The order of the low levels of Li₂H₂⁶⁺ (R × 3R/2 rectangle, R = 1.25 bohr)

Two electrons move in the continuum around fixed nuclei: Li(1), H(1), Li(2) and H(2) go round a rectangle, whose side Li(1)–H(1) is R and whose side H(1)–Li(2) is 3R/2, where R = 1.25. In atomic units Ĥ = h₁ + h₂ + 1/r₁₂, with h = −∇²/2 − 3/r_Li(1) − 1/r_H(1) − 3/r_Li(2) − 1/r_H(2). Energies omit the nuclear repulsion, 2·3/1.25 + 2·3/1.875 + 1/2.2535 + 9/2.2535 ≈ 12.438. The point group is C2h, with Li(1) at (1.13, 0, 0), H(1) at (0.43, 1.04, 0), Li(2) at (−1.13, 0, 0) and H(2) at (−0.43, −1.04, 0). Levels are numbered 1¹Ag, 2¹Ag, … in each sector. How much of their order can be proved?

Bounds are rounded outwards (lower ones down, upper ones up). Gaps come from the printed numbers.

The states of h below −1.49 are counted by the eigenvalues above 1 of its Birman–Schwinger kernel. Expanding that in 2024 Sturmians, with a bound on the rest, shows that eigenvalue number 29 is at most 0.978, so there are only 28: 9×ag + 10×bu + 5×au + 4×bg. Gaussian orbitals |i⟩ approximate those, and 3×bu + au + 3×ag + bg more allow for correlation. Bounds on their residuals prove h ≥ Σ eᵢ|i⟩⟨i| − 1.49(1 − P), where P projects on all 36. These are the main ones used below, with their radius about the centre of charge, their mean inverse distance from each kind of centre (which shows where they sit) and their e:

orbital | √⟨r²⟩ | ⟨1/r_Li(1)⟩ | ⟨1/r_H(1)⟩ | e
1ag | 1.19 | 1.66 | 0.71 | −7.286
1bu | 1.23 | 1.75 | 0.68 | −7.144
2ag | 1.19 | 0.94 | 0.91 | −4.468
2bu | 1.39 | 0.70 | 1.00 | −4.274
1au | 1.5 | 0.69 | 0.64 | −3.757
3ag | 1.7 | 0.70 | 0.77 | −3.394
4ag | 2.0 | 0.62 | 0.53 | −3.102

Without repulsion a configuration has its bare energy, the sum of its e. A state with an electron outside P is only known to lie above −7.286 − 1.49 = −8.776, a ceiling on every bound from these orbitals. Bazley's projection restores part of the repulsion: by Cauchy–Schwarz, 1/r₁₂ is at least the operator that is (Q r₁₂ Q)⁻¹ on a set Q of configurations and 0 elsewhere, so that replacement lowers every level. Here Q holds all 1296 products, and the true Ĥ in the same space gives upper bounds (37 s). Each gap is relative to the level's distance below the one-electron ion at −7.280.

level | leading configuration (uncertified) | its bare energy | lower | upper | gap
1¹Ag | (1ag)² 62% | −7.286 − 7.286 = −14.572 | −13.981 | −13.964 | 0.25%
1³Bu | 1ag 1bu over 99% | −7.286 − 7.144 = −14.430 | −13.961 | −13.946 | 0.23%
1¹Bu | 1ag 1bu 95% | −7.286 − 7.144 = −14.430 | −12.900 | −12.729 | 3.1%
2¹Ag | (1bu)² 59% | −7.144 − 7.144 = −14.288 | −12.876 | −12.707 | 3.1%
1³Ag | 1ag 2ag 95% | −7.286 − 4.468 = −11.754 | −11.082 | −11.056 | 0.69%
2³Bu | 1ag 2bu 56% | −7.286 − 4.274 = −11.560 | −10.999 | −10.977 | 0.60%
3¹Ag | 1ag 2ag 62% | −7.286 − 4.468 = −11.754 | −10.967 | −10.908 | 1.6%
2¹Bu | 1ag 2bu 75% | −7.286 − 4.274 = −11.560 | −10.946 | −10.910 | 0.99%
3³Bu | 1bu 2ag 56% | −7.144 − 4.468 = −11.612 | −10.896 | −10.866 | 0.84%
2³Ag | 1bu 2bu 93% | −7.144 − 4.274 = −11.418 | −10.801 | −10.774 | 0.77%
3¹Bu | 1bu 2ag 73% | −7.144 − 4.468 = −11.612 | −10.757 | −10.662 | 2.8%
4¹Ag | 1bu 2bu 60% | −7.144 − 4.274 = −11.418 | −10.754 | −10.686 | 2.0%
1³Au | 1ag 1au 95% | −7.286 − 3.757 = −11.043 | −10.458 | −10.440 | 0.57%
1¹Au | 1ag 1au 92% | −7.286 − 3.757 = −11.043 | −10.415 | −10.389 | 0.84%
1³Bg | 1bu 1au 91% | −7.144 − 3.757 = −10.901 | −10.321 | −10.304 | 0.56%
1¹Bg | 1bu 1au 86% | −7.144 − 3.757 = −10.901 | −10.320 | −10.300 | 0.66%
3³Ag | 1ag 3ag 87% | −7.286 − 3.394 = −10.680 | −10.084 | −10.061 | 0.83%
5¹Ag | 1ag 3ag 74% | −7.286 − 3.394 = −10.680 | −10.030 | −9.992 | 1.4%
4³Bu | 1bu 3ag 79% | −7.144 − 3.394 = −10.538 | −9.958 | −9.936 | 0.83%
4¹Bu | 1bu 3ag 54% | −7.144 − 3.394 = −10.538 | −9.940 | −9.916 | 0.91%
4³Ag | 1ag 4ag 81% | −7.286 − 3.102 = −10.388 | −9.898 | −9.879 | 0.73%

The same calculation puts every other level at −9.867 or above, so exactly 11·1 + 10·3 = 41 states lie lower, counting each level's spin and spatial degeneracy. The proved order is 1¹Ag < 1³Bu < {1¹Bu, 2¹Ag} < 1³Ag < 2³Bu < {3¹Ag, 2¹Bu} < 3³Bu < 2³Ag < {3¹Bu, 4¹Ag} < 1³Au < 1¹Au < {1³Bg, 1¹Bg} < 3³Ag < 5¹Ag < {4³Bu, 4¹Bu} < 4³Ag, with overlapping enclosures in braces. Repulsion puts 2³Ag below 3¹Bu, although 1bu 2bu starts 0.194 above 1bu 2ag.

Separate Temple–Lehmann bounds with correlated Gaussians narrow 1¹Ag to [−13.9647411, −13.9647027], 1³Bu to [−13.94685520, −13.94684626], 1¹Bu to [−12.7434425, −12.7433952] and 2¹Ag to [−12.72140, −12.72122]. That sharpens the order to 1¹Ag < 1³Bu < 1¹Bu < 2¹Ag < 1³Ag < 2³Bu < {3¹Ag, 2¹Bu} < 3³Bu < 2³Ag < {3¹Bu, 4¹Ag} < 1³Au < 1¹Au < {1³Bg, 1¹Bg} < 3³Ag < 5¹Ag < {4³Bu, 4¹Bu} < 4³Ag.

Where one configuration makes up at least half of both a triplet and a singlet of the same symmetry, the best of these enclosures test Hund's rule. The means are those of the pure configuration in each spin:

configuration | levels | ⟨r₁₂⟩ | ⟨1/r₁₂⟩ | singlet − triplet | lower level
1ag 1bu | 1³Bu, 1¹Bu | 2.22, 0.745 | 0.474, 1.84 | [1.20340376, 1.20346000] | triplet
1ag 2ag | 1³Ag, 3¹Ag | 1.59, 1.51 | 0.721, 0.944 | [0.089, 0.174] | triplet
1ag 2bu | 2³Bu, 2¹Bu | 1.78, 1.66 | 0.652, 0.757 | [0.031, 0.089] | triplet
1bu 2ag | 3³Bu, 3¹Bu | 1.67, 1.50 | 0.711, 0.923 | [0.109, 0.234] | triplet
1bu 2bu | 2³Ag, 4¹Ag | 1.75, 1.73 | 0.659, 0.720 | [0.020, 0.115] | triplet
1ag 1au | 1³Au, 1¹Au | 1.83, 1.72 | 0.643, 0.737 | [0.025, 0.069] | triplet
1bu 1au | 1³Bg, 1¹Bg | 1.81, 1.79 | 0.650, 0.709 | [−0.016, 0.021] | undecided
1ag 3ag | 3³Ag, 5¹Ag | 1.92, 1.87 | 0.641, 0.740 | [0.031, 0.092] | triplet
1bu 3ag | 4³Bu, 4¹Bu | 1.96, 1.86 | 0.640, 0.735 | [−0.004, 0.042] | undecided